Bosons with three-body repulsion on the edge-centred honeycomb lattice at filling 1/2

Each site of the infinite edge-centred honeycomb lattice (A sites at the corners of hexagons and B sites on their edges) holds any number of bosons, n = b†b. An A site (2/5 of all) has 3 neighbours, and a B site has 2 neighbours.
H = −Σ_⟨ij⟩ K_ij + Σ u_i, with K_ij = b_i†b_j + h.c. and u = (1/3)n(n − 1) + ½n(n − 1)(n − 2).
Bound e, the lowest energy per site at mean density ⟨n⟩ = 1/2.

Bounds and percentage ranges are rounded outwards (lower ends down, upper ends up). Gaps and other percentages come from the printed numbers.

Anderson's bound writes H as a sum of overlapping cluster Hamiltonians h, each at least its lowest level. A chemical potential handles the density: replacing u by v = u + 2.2n shifts e by 1.1. Each h conserves N = Σ n, so small N can be diagonalized (levels at or near the minimum are rounded down, to certified floors). For the tail of large N, h is bounded by a sum of one-site floors, since ±K_ij ≤ n_i + n_j.
A bond, from A to B, has h = −K₁₂ + (1/3)v₁ + ½v₂. On |0, 2⟩, |1, 1⟩, |2, 0⟩ it is [38/15, −√2, 0; −√2, 11/6, −√2; 0, −√2, 76/45]. For N = 0…3 the lowest levels are 0, −0.1001, −0.071, 0.298. For whole n the floor is (1/6)n³ − (7/18)n² − (2/45)n ≥ 0.6n − 68/45 on A and 0.25n³ − (7/12)n² + (13/30)n ≥ 0.6n − 2/3 on B, so h ≥ 0.6N − 98/45, which is at least 0.2222 from N = 4 on. So e ≥ −1.1 + 1.2 × (−0.1001) ≥ −1.221.

For the star of bonds around an A site, let h be u + 2.28n at the centre, plus the mean of 1.5u + 3.42n − 3K over its 3 neighbours. For N = 0…5 the lowest levels are 0, −0.1135, −0.111, 0.073, 0.467, 1.096. For whole n the floor is 0.5n³ − (7/6)n² − (4/75)n ≥ 0.5n − 133/75 on the centre and 0.25n³ − (7/12)n² + (71/150)n ≥ 0.5n − 29/75 on each of 3 tips, so h ≥ 0.5N − 44/15, which is at least 0.0666 from N = 6 on. The stars add up to H with u replaced by u + 2.28n, so e ≥ −1.14 + 0.4 × (−0.1135) ≥ −1.186.

Trial states bound e from above. The best Gutzwiller product of one-site states that was found has probabilities P(0), P(1), … ≈ 0.513, 0.380, 0.099, 0.008, <0.001, … with |⟨b⟩| = 0.77 on A, and 0.629, 0.313, 0.055, 0.003, <0.001, … with |⟨b⟩| = 0.65 on B. From its unrounded amplitudes, on-site energy 0.0743 and hopping −1.199 give e ≤ −1.124. Products of clusters of 2 and 1 sites, holding 1/3 of the bonds, give −1.127. Those of 4 and 2 sites, holding 7/12 of the bonds, give −1.131.

In the table, a cluster's bonds first have equal weights within a class, each with its share of its ends. Then each u, n and bond gets its own weight. The chemical potential is optimized for every entry. Sectors up to the listed N (lower for a row's smaller clusters) are certified one by one, on symmetric states, which hold the lowest level by Perron–Frobenius. A double star is a bond and every bond that touches it. A ball of radius 2 has the sites within two steps of one, and their bonds. Gaps from the reweighted bounds to −1.131 are relative to T = 1.20, the size of the hopping energy in the cluster product.
clusters | sites | N ≤ | states in the largest sector | e ≥ (equal) | e ≥ (reweighted) | gap | seconds
bonds | 2 | 24 | 25 | −1.219 | −1.219 | 7.3% | 0.06
stars | 4, 3 | 8 | 41 | −1.186 | −1.185 | 4.5% | 0.1
double stars | 5 | 10 | 581 | −1.170 | −1.170 | 3.3% | 0.4
balls of radius 2 | 7, 7 | 14 | 6945 | −1.164 | −1.160 | 2.4% | 2

Once averaged over the lattice's symmetries, a state has the same ⟨n⟩, ⟨u⟩ and ⟨K⟩ throughout each class, and reweighting exploits that. The optimum of the equally weighted balls of radius 2 has these uncertified averages (leaving out a cluster whose bonds' best weights are nearly 0, where any missing share lies):
part | averages | its best share of the class's u or K
α: 1 A site of degree 3 | ⟨n⟩ = 0.63, ⟨u⟩ = 0.089 | 0.76
β: 3 B sites of degree 2 | ⟨n⟩ = 0.46, ⟨u⟩ = 0.040 | 0.99
γ: 3 A sites of degree 1 | ⟨n⟩ = 0.67, ⟨u⟩ = 0.076 | 0.23
3 bonds α–β | ⟨K⟩ = 1.06 | 0.68
3 bonds β–γ | ⟨K⟩ = 1.09 | 0.31
After reweighting, ⟨u⟩ = 0.076 on A sites, ⟨u⟩ = 0.036 on B sites and ⟨K⟩ = 1.01 on bonds. Leaving the weights of n, of u or of the bonds unoptimized gives −1.162, −1.162 or −1.163. With all weights free, also making equivalent sites agree on every P(n) up to n = 4 adds nothing visible. Thus −1.160 ≤ e ≤ −1.131, and the Gutzwiller bound is too high by 0.58% to 3.0% of T.

With the hopping scaled by s, using reweighted double stars:
s | e ≥ | Gutzwiller e ≤ | its largest |⟨b⟩|
1/4 | −0.266 | −0.242 | 0.73
1/2 | −0.564 | −0.530 | 0.75
3/4 | −0.866 | −0.826 | 0.76
5/4 | −1.474 | −1.425 | 0.77
3/2 | −1.779 | −1.726 | 0.77
2 | −2.389 | −2.332 | 0.78
As e is concave in s, the true hopping energy at s = 1 is at least (−2.389 + 1.131)/1 = −1.258 and at most (−1.131 + 0.266)/0.75 < −1.153.